Ground-state energy in 3 dimensions of matter with the Riesz repulsion 1/r⁷

Identical classical particles lie in 3 dimensions at mean density 1, with the pair energy v(r) = 1/r⁷. Bound e₀, the infimum of the energy per particle e over all periodic configurations, with any cell and any number of particles in it.

Bounds are rounded outwards (lower ones down, upper ones up). Gaps come from the printed bounds, and shares of the slack are rounded so that they add up.

The potential is a mixture of Gaussians, v = ∫ exp(−τr²) dμ with dμ = τ^(5/2) dτ/Γ(7/2). Each is positive and has a positive transform, so it contributes at least the larger of 0 and [(π/τ)^(3/2) − 1]/2. So split v at τ = π into the narrow part s = Γ(7/2, πr²)/(Γ(7/2) r⁷) and the wide part w, with ŵ(k) = ∫₀^π (π/τ)^(3/2) exp(−π²k²/τ) dμ. Poisson summation gives
e = b + ½ Σ n s(r) + ½ Σ m ŵ(k),
where n is the mean number of partners at distance r, m ≥ 0 is the Bragg intensity at |k| > 0 (1 for each reciprocal vector of a lattice), and transforms use exp(−2πik·x). Both sums are nonnegative, as in Onsager's argument, so e₀ ≥ b = [ŵ(0) − w(0)]/2 ≈ (8.26834 − 4.72477)/2, which rounds down to 1.77178.

Crystals, with both sums taken over all shells and their tails bounded:
crystal | first two r (n) | ½ Σ n s | first two k (m) | ½ Σ m ŵ | e, at most
fcc | 1.122 (12), 1.587 (6) | 0.9121 | 1.091 (8), 1.26 (6) | 0.2916 | 2.9755
ideal hcp | 1.122 (12), 1.587 (6) | 0.9121 | 1.029 (1.5), 1.091 (2) | 0.2918 | 2.9757
bcc | 1.091 (8), 1.26 (6) | 0.9406 | 1.122 (12), 1.587 (6) | 0.2894 | 3.0018
A15 | 1 (1.5), 1.118 (6) | 1.0181 | 1 (1.5), 1.118 (6) | 0.3035 | 3.0934
simple cubic | 1 (6), 1.414 (12) | 1.56629 | 1 (6), 1.414 (12) | 0.39545 | 3.7336
diamond | 0.866 (4), 1.414 (12) | 3.8516 | 0.866 (4), 1.414 (12) | 0.6643 | 6.2877

The sums can't both be small. For any radial Schwartz function g, Σ n g(r) − Σ m ĝ(k) = ĝ(0) − g(0), so g ≤ s and ĝ ≥ −ŵ give Cohn and Kumar's bound e₀ ≥ b + [ĝ(0) − g(0)]/2. One shell, the same in r and k, satisfies this identity for every cubic in x = πr² times e⁻ˣ if 8x² − 42x + 35 = 0 and n = m = eˣ/((4/3)x − 1). The larger root is x = 4.211, so r = 1.1578 and n = 14.61. A cubic can thus gain at most (14.61/2)(0.1065 + 0.03578), which rounds up to 1.04. With x = πr² and y = πk², the transform takes x, x², x³ times e⁻ˣ to 1.5 − y, 3.75 − 5y + y², 13.125 − 26.25y + 10.5y² − y³ times e⁻ʸ. So
g = (2.74 + 0.924x + 0.92x² − 0.212x³) e⁻ˣ has
ĝ = (4.7935 + 0.041y − 1.306y² + 0.212y³) e⁻ʸ.
Interval arithmetic proves both inequalities for this pair, which gains 1.02675: e₀ ≥ 2.79.

Optimized polynomials, verified in the same way. Gaps are relative to the upper bound. The shells (uncertified) are the first with a weight over 0.001 in the relaxed optimum, the cheapest n, m ≥ 0 that obey Poisson's formula to that degree. No configuration need have them.
degree | r (n) | k (m) | lower bound | gap | seconds
3 | 1.158 (14.6) | 1.158 (14.6) | 2.810 | 5.6% | 0.06
7 | 1.144 (13.5), 1.918 (33.5) | 1.144 (13.5), 1.918 (33.5) | 2.874 | 3.4% | 0.1
11 | 1.142 (13.4), 1.886 (27.8) | 1.142 (13.4), 1.886 (27.8) | 2.8796 | 3.2% | 0.1
19 | 1.142 (13.4), 1.871 (25) | 1.142 (13.4), 1.871 (25) | 2.8815 | 3.2% | 0.2
31 | 1.142 (13.4), 1.871 (24.9) | 1.142 (13.4), 1.871 (24.9) | 2.8815 | 3.2% | 0.2
So 2.8815 ≤ e₀ ≤ 2.9755.

On the fcc crystal, the slack n (s − g)/2 or m (ŵ + ĝ)/2 of the last g is shared as 7.4% at r = 1.122, 29.4% at r = 1.587, 1.1% at r = 1.944, 22.5% at k = 1.091, 35.0% at k = 1.26, 2.6% at k = 1.782 and 2.0% farther out.

With the g of degree 31, Σ n (s − g) is at most twice the gap of 0.0940 in any configuration at least as good as the best crystal here. For r ≤ 0.9, s − g ≥ 0.68, so a particle averages at most 0.28 partners there, where an ideal gas has 3.1.